A moment hierarchy for spins 3/2 on a polyhedron of 8 triangles and 12 quadrilaterals

All 18 sites have spin s = 3/2. H = Σ J Sᵢ·Sⱼ over 36 bonds:
J = 1 on the path 1–2–…–18, 1–10, 1–14, 2–5, 3–10, 4–9, 5–9, 5–14, 5–15, 6–9, 7–15, 8–18, 9–17, 10–14, 10–17, 11–14, 12–17, 13–16, 15–17, 15–18
It has 6.9×10¹⁰ states and 6 site symmetries. Enclose its ground-state energy E₀.

Bounds are rounded outwards (lower ones down, upper ones up). Gaps and percentages come from the printed bounds.

Luttinger–Tisza. As a matrix, J + diag(μ) ⪰ 0 for μ = 2.7 on {1,4,6,11,16,18}, 2.95 on {2,3,7,8,12,13} and 3.19 on {5,9,10,14,15,17}. Then H + ½Σ μSᵢ² is a sum of squares, and E₀ ≥ −½Σ μ s(s+1) = −½(6×2.7×3.75 + 6×2.95×3.75 + 6×3.19×3.75) ≥ −99.450. With s² instead, unentangled states have ⟨H⟩ ≥ −59.670.

Or split H into solvable pieces and their symmetry images, and add up the minima. S(A) sums the spins on the sites A:
  0.25 S₁·S(2,10,14) ≥ −0.25×(3/2)×(9/2 + 1) = −2.0625 [6 images]
  0.5 S₂·S(1,3,5) ≥ −0.5×(3/2)×(9/2 + 1) = −4.125 [6 images]
  0.25 S₅·S(2,4,6) ≥ −0.25×(3/2)×(9/2 + 1) = −2.0625 [6 images]
  0.25 S(1,10,14)² ≥ 0.25×(1/2)×(3/2) = 0.1875; likewise S(4,5,9)², S(5,6,9)², S(10,11,14)², S(15,16,17)² and S(15,17,18)²
  0.25 S₂·S(1,5) ≥ −0.25×(3/2)×(3 + 1) = −1.5; likewise S₃·S(4,10), S₇·S(6,15), S₈·S(9,18), S₁₂·S(11,17) and S₁₃·S(14,16)
  0.5 S(5,14,15)² ≥ 0.5×(1/2)×(3/2) = 0.375; likewise S(9,10,17)²
Pairs in several pieces get their full J: 0.5 + 2×0.25 = 1 on 1–2, 1–10, 1–14, 2–5; 2×0.5 = 1 on 2–3, 5–9 (and pairs equivalent by symmetry). Subtract the squares' s(s+1) terms, 7.5×3.75 = 28.125. So E₀ ≥ −6×2.0625 − 6×4.125 − 6×2.0625 + 6×0.1875 − 6×1.5 + 2×0.375 − 28.125 = −84.75. Luttinger–Tisza's optimum would make 0.5 S₂·S(1,3,5) ≈ −5.5, below its minimum.

Matrix-product states of spin 0 keeping 10, 30, 100 and 300 multiplets (22 s) certify E₀ ≤ −68.582, −70.270, −70.656 and −70.689. From below, minimize ⟨H⟩ over moments that obey ⟨O†O⟩ ≥ 0 for O in a growing span of operators, and two commutator conditions that any ground state meets. Quadratics are Sᵢ·Sⱼ, Sᵢ×Sⱼ and the symmetric traceless tensors SᵢᵃSⱼᵇ (also with i = j). Gaps are relative to the best trial energy, −70.689:
  the identity and the 18 spins, which is Luttinger–Tisza with the best μ (30 moments, <0.1 s): E₀ ≥ −99.247, gap 40%
  + quadratics on the 36 bonds (440 moments, 0.2 s): E₀ ≥ −72.696, gap 2.8%
  + quadratics on 105 pairs within distance 2 (1662 moments, 4 s): E₀ ≥ −71.941, gap 1.8%
  + quadratics on all 153 pairs (2052 moments, 14 s): E₀ ≥ −71.826, gap 1.6%
  + ⟨[H, Sᵢ·Sⱼ×Sₖ]⟩ = 0 (2052 moments, 10 s): E₀ ≥ −71.758, gap 1.5%
  + ⟨[O†, [H, O]]⟩ ≥ 0 (2052 moments, 30 s): E₀ ≥ −71.547, gap 1.2%
So −3.9749 ≤ E₀/18 ≤ −3.9271. Entanglement gains at least −59.67 + 70.689 = 11.019, and the enclosure's width, 0.858, is 7.8% of that.

The quadratics gain 27.421 in reaching −71.826. That bound falls to −74.285 (9% of the gain lost) without Sᵢ·Sⱼ, falls to −87.423 (57% of the gain lost) without Sᵢ×Sⱼ and falls to −71.836 (under 1% of the gain lost) without the tensors.

Uncertified mean ⟨Sᵢ·Sⱼ⟩ in the last relaxation (trial state in brackets), for 48 of the 153 pairs:
  distance 1: −2.66 (−2.64) on 6 pairs like 1–2, −2.52 (−2.52) on 6 pairs like 1–10, −2.16 (−2.12) on 6 pairs like 1–14, −2.65 (−2.64) on 3 pairs like 2–3, −2.57 (−2.57) on 6 pairs like 2–5, 1.27 (1.30) on 3 pairs like 5–9, −1.33 (−1.27) on 6 pairs like 5–14
  distance 2: 1.98 (1.97) on 6 pairs like 1–3
  distance 3: −1.67 (−1.67) on 3 pairs like 1–4
  distance 4: 1.16 (1.15) on 3 pairs like 2–12
The pieces' gap of 20% arises as the trial state's unrounded correlations give 0.25 S₁·S(2,10,14) ≈ −1.82 against −2.0625, 0.5 S₂·S(1,3,5) ≈ −3.92 against −4.125, 0.25 S₅·S(2,4,6) ≈ −1.80 against −2.0625, 0.25 S(1,10,14)² ≈ 1.14 against 0.1875, 0.25 S₂·S(1,5) ≈ −1.30 against −1.5 and 0.5 S(5,14,15)² ≈ 1.8 against 0.375.

With ⟨H⟩ at most the trial energy, quadratics and commutators certify that in any ground state ⟨Sᵢ·Sⱼ⟩, averaged over the 3 pairs like 5–9, is in [0.28, 1.85], out of [−3.75, 2.25]. Likewise S(S+1) ≤ 5.3, so the total spin is at most 1.